Bosons with three-body repulsion on the diamond chain at filling 1/2

Each site of the infinite diamond chain (each hub A is linked to the next through two B sites, which share a rung) holds any number of bosons, n = b†b. An A site (1/3 of all) has 4 side bonds, and a B site has 2 side bonds and 1 rung bond.
H = −Σ_side K_ij − Σ_rung K_ij + Σ u_i, with K_ij = b_i†b_j + h.c. and u = −2n(n − 1) + (20/3)n(n − 1)(n − 2).
Bound e, the lowest energy per site at mean density ⟨n⟩ = 1/2.

Bounds and percentage ranges are rounded outwards (lower ends down, upper ends up), and the tail's coefficients down. Gaps and other percentages come from the printed numbers.

Anderson's bound writes H as a sum of overlapping cluster Hamiltonians h, each at least its lowest level. A chemical potential handles the density: replacing u by v = u + 4.6n shifts e by 2.3. Each h conserves N = Σ n, so small N can be diagonalized (levels at or near the minimum are rounded down, to certified floors). For the tail of large N, h is bounded by a sum of one-site floors, since ±K_ij ≤ n_i + n_j.
A side bond, from A to B, has h = −K₁₂ + ¼v₁ + (1/3)v₂. On |0, 2⟩, |1, 1⟩, |2, 0⟩ it is [26/15, −√2, 0; −√2, 161/60, −√2; 0, −√2, 1.3]. For N = 0…4 the lowest levels are 0, 0.323, −0.0032, 0.593, 1.967. For whole n the floor is (5/3)n³ − 5.5n² + (239/60)n ≥ 9n − 19.55 on A and (20/9)n³ − (22/3)n² + (254/45)n ≥ 9n − 274/15 on B, so h ≥ 9N − 2269/60, which is at least 7.1833 from N = 5 on.
A rung bond has h = −K₁₂ + (1/3)(v₁ + v₂). On |1, 1⟩, |2, 0⟩ (symmetrized) it is [46/15, −2; −2, 26/15]. For N = 0…4 the lowest levels are 0, 0.533, 0.292, 1.034, 2.533. For whole n the floor is (20/9)n³ − (22/3)n² + (254/45)n ≥ 10n − 304/15 on each end, so h ≥ 10N − 608/15, which is at least 9.4666 from N = 5 on.
So e ≥ −2.3 + 4/3 × (−0.0032) + 1/3 × 0 ≥ −2.305.

For the star of bonds around an A site, let h be 0.78u + 3.23n at the centre, plus the mean of 1.26u + 4.56n − 3.16K over its 4 side neighbours. For N = 0…6 the lowest levels are 0, 0.291, 0.003, −0.012, −0.002, 0.169, 0.424, and none is below 0.867 from there to N = 10. For whole n the floor is 5.2n³ − 17.16n² + 12.03n ≥ 9n − 20.98 on the centre and 2.1n³ − 6.93n² + 5.18n ≥ 9n − 18.56 on each of 4 tips, so h ≥ 9N − 95.22, which is at least 3.78 from N = 11 on.
For the star of bonds around a B site, let h be 0.26u + 1.21n at the centre, plus the mean of 0.11u + 0.415n − 0.42K over its 2 side neighbours, plus 0.11u + 0.57n − 0.5K for its rung neighbour. For N = 0…3 the lowest levels are 0, 0.07, 0.004, 0.007, and none is below 0.012 from there to N = 8. For whole n the floor is (26/15)n³ − 5.72n² + 4.2766n ≥ 1.5n − 3.4602 on the centre, (11/30)n³ − 1.21n² + 0.84083n ≥ 1.5n − 3.2251 on each of 2 tips and (11/15)n³ − 2.42n² + (527/300)n ≥ 1.5n − 3.3 on one tip, so h ≥ 1.5N − 13.2104, which is at least 0.2896 from N = 9 on.
The stars add up to H with u replaced by u + 4.06n, so e ≥ −2.03 + 1/3 × (−0.012) + 2/3 × 0 ≥ −2.034.

Trial states bound e from above. The best Gutzwiller product of one-site states that was found has probabilities P(0), P(1), … ≈ 0.543, 0.311, 0.144, 0.002, <0.001, … with |⟨b⟩| = 0.74 on A, and 0.650, 0.253, 0.096, 0.001, <0.001, … with |⟨b⟩| = 0.64 on B. From its unrounded amplitudes, on-site energy −0.4199 and hopping −1.5338 give e ≤ −1.953. Products of clusters of 2 sites, holding 1/4 of the side bonds and 1/2 of the rung bonds, give −1.958. Matrix-product states of bond dimension 2, 4, 8 and 12 give −1.972, −1.981, −1.982 and −1.982.

In the table, a cluster's bonds first have equal weights within a class, each with its share of its ends. Then each u, n and bond gets its own weight. The chemical potential is optimized for every entry. Sectors up to the listed N (lower for a row's smaller clusters) are certified one by one, on symmetric states, which hold the lowest level by Perron–Frobenius. A double star is a bond and every bond that touches it. A star's rim is the bonds among its tips. 'With all neighbours' adds every adjacent site, and all bonds among them. A ball of radius 2 has the sites within two steps of one, and their bonds. Gaps from the reweighted bounds to −1.982 are relative to T = 1.54, the size of the hopping energy in the matrix-product state.
clusters | sites | N ≤ | states in the largest sector | e ≥ (equal) | e ≥ (reweighted) | gap | seconds
bonds | 2, 2 | 24 | 25 | −2.303 | −2.256 | 18% | 0.3
triangles | 3 | 8 | 25 | −2.128 | −2.128 | 9.5% | 0.06
two triangles on one bond | 4 | 10 | 91 | −2.035 | −2.035 | 3.4% | 0.1
stars | 5, 4 | 13 | 194 | −2.048 | −2.031 | 3.2% | 0.6
stars with their rims | 5, 4 | 13 | 386 | −2.033 | −2.022 | 2.6% | 0.7
double stars | 6, 4 | 15 | 8832 | −2.027 | −2.018 | 2.3% | 5
triangles with all neighbours | 6 | 15 | 5016 | −2.021 | −2.016 | 2.2% | 2
bonds with all neighbours | 6, 4 | 15 | 5016 | −2.028 | −2.016 | 2.2% | 2
balls of radius 2 | 7, 8 | 19 | 62701 | −2.013 | −2.004 | 1.4% | 67

Once averaged over the lattice's symmetries, a state has the same ⟨n⟩, ⟨u⟩ and ⟨K⟩ throughout each class, and reweighting exploits that. The optimum of the equally weighted balls of radius 2 has these uncertified averages:
part | averages | its best share of the class's u or K
α: 1 A site of degree 4 | ⟨n⟩ = 0.77, ⟨u⟩ = −0.73 | 0.01
β: 4 B sites of degree 3 | ⟨n⟩ = 0.61, ⟨u⟩ = −0.55 | 0.02
γ: 2 A sites of degree 2 | ⟨n⟩ = 0.89, ⟨u⟩ = −0.92 | 0.01
4 side bonds α–β | ⟨K⟩ = 1.24 | 0.01
2 rung bonds β–β | ⟨K⟩ = 1.14 | 0.02
4 side bonds β–γ | ⟨K⟩ = 1.36 | 0.01
δ: 2 B sites of degree 3 | ⟨n⟩ = 0.28, ⟨u⟩ = −0.24 | 0.64
ε: 2 A sites of degree 4 | ⟨n⟩ = 0.41, ⟨u⟩ = −0.40 | 0.98
ζ: 4 B sites of degree 2 | ⟨n⟩ = 0.30, ⟨u⟩ = −0.26 | 0.34
4 side bonds δ–ε | ⟨K⟩ = 0.61 | 0.65
1 rung bond δ–δ | ⟨K⟩ = 0.52 | 0.68
4 side bonds ε–ζ | ⟨K⟩ = 0.64 | 0.33
2 rung bonds ζ–ζ | ⟨K⟩ = 0.55 | 0.30
After reweighting, ⟨u⟩ = −0.62 to −0.60 on A sites, ⟨u⟩ = −0.39 on B sites, ⟨K⟩ = 0.95 on side bonds and ⟨K⟩ = 0.83 on rung bonds. Leaving the weights of n, of u or of the bonds unoptimized gives −2.008, −2.008 or −2.009. With all weights free, also making equivalent sites agree on every P(n) up to n = 4 adds nothing visible. Thus −2.004 ≤ e ≤ −1.982, and the Gutzwiller bound is too high by 1.8% to 3.4% of T.

With the hopping scaled by s, using reweighted triangles with all neighbours:
s | e ≥ | Gutzwiller e ≤ | its largest |⟨b⟩|
1/4 | −1.062 | −1.001 | 0.28
1/2 | −1.294 | −1.231 | 0.68
3/4 | −1.638 | −1.577 | 0.72
5/4 | −2.407 | −2.341 | 0.74
3/2 | −2.806 | −2.736 | 0.75
2 | −3.625 | −3.538 | 0.75
As e is concave in s, the true hopping energy at s = 1 is at least (−3.625 + 1.982)/1 = −1.643 and at most (−1.982 + 1.294)/0.5 = −1.376.